Contact wells on a network of wires

A network has the vertices A, B, C, D, E, wires of lengths AB = 1, AC = 1, BD = 1, BE = 1 and DE = 1, and one infinite lead at B, two infinite leads at D and one infinite lead at E. A continuous ψ on it has the energy ∫ψ′² − Σgᵢψ(i)², with g = (3, 3, 1, 3/2, 3) at the vertices. Enclose the lowest energy E₀.

Bounds are rounded outwards (lower ones down, upper ones up). Gaps and percentages come from the rounded numbers as printed.

At fixed values v on the wells, the least ∫(ψ′² + κ²ψ²) is κv·Mv. A stretch of length L adds coth κL to M's diagonal at both ends and −1/sinh κL between them, and a half-line adds 1. So E₀ ≥ −κ² exactly when κM − diag g ≥ 0, and as no off-diagonal entry is positive it is enough that κ(Mv)ᵢ ≥ gᵢvᵢ for one positive v. Rational e^κ makes M rational.

κ = ln 8 gives (coth, 1/sinh) = (65/63, 16/63) for L = 1. With v = (1, 1, 1, 1, 1),
  (14/9) ln 8 ≥ 3, as (Mv)₁ = 130/63 − 16/63 − 16/63 = 14/9
  (10/3) ln 8 ≥ 3, as (Mv)₂ = −16/63 + 86/21 − 16/63 − 16/63 = 10/3
  (7/9) ln 8 ≥ 1, as (Mv)₃ = −16/63 + 65/63 = 7/9
  (32/9) ln 8 ≥ 3/2, as (Mv)₄ = −16/63 + 256/63 − 16/63 = 32/9
  (23/9) ln 8 ≥ 3, as (Mv)₅ = −16/63 − 16/63 + 193/63 = 23/9
so E₀ ≥ −ln²8 > −4.33.

κ = ln(11/2) gives (coth, 1/sinh) = (125/117, 44/117) for L = 1. With v = (11, 2, 9, 1, 1),
  (2266/117) ln(11/2) ≥ 33, as (Mv)₁ = 2750/117 − 88/117 − 44/13 = 2266/117
  (412/117) ln(11/2) ≥ 6, as (Mv)₂ = −484/117 + 328/39 − 44/117 − 44/117 = 412/117
  (641/117) ln(11/2) ≥ 9, as (Mv)₃ = −484/117 + 125/13 = 641/117
  (352/117) ln(11/2) ≥ 3/2, as (Mv)₄ = −88/117 + 484/117 − 44/117 = 352/117
  (235/117) ln(11/2) ≥ 3, as (Mv)₅ = −88/117 − 44/117 + 367/117 = 235/117
so E₀ ≥ −ln²(11/2) > −2.91.

κ = ln 5 gives (coth, 1/sinh) = (13/12, 5/12) for L = 1. Then v = (1, 0, 1, 0, 0) has Mv = (7/4, −5/12, 2/3, 0, 0), and κv·Mv = (7/4 + 2/3) ln 5 < 3 + 1 = Σgv². So E₀ ≤ −ln²5 < −2.59.

So −2.91 ≤ E₀ ≤ −2.59, a gap of 11% of |E₀|. Numerically (uncertified) E₀ ≈ −2.864. On the same scale the lower bounds −4.33 and −2.91 miss it by 51% and 1.6%, and the upper by 9.6%.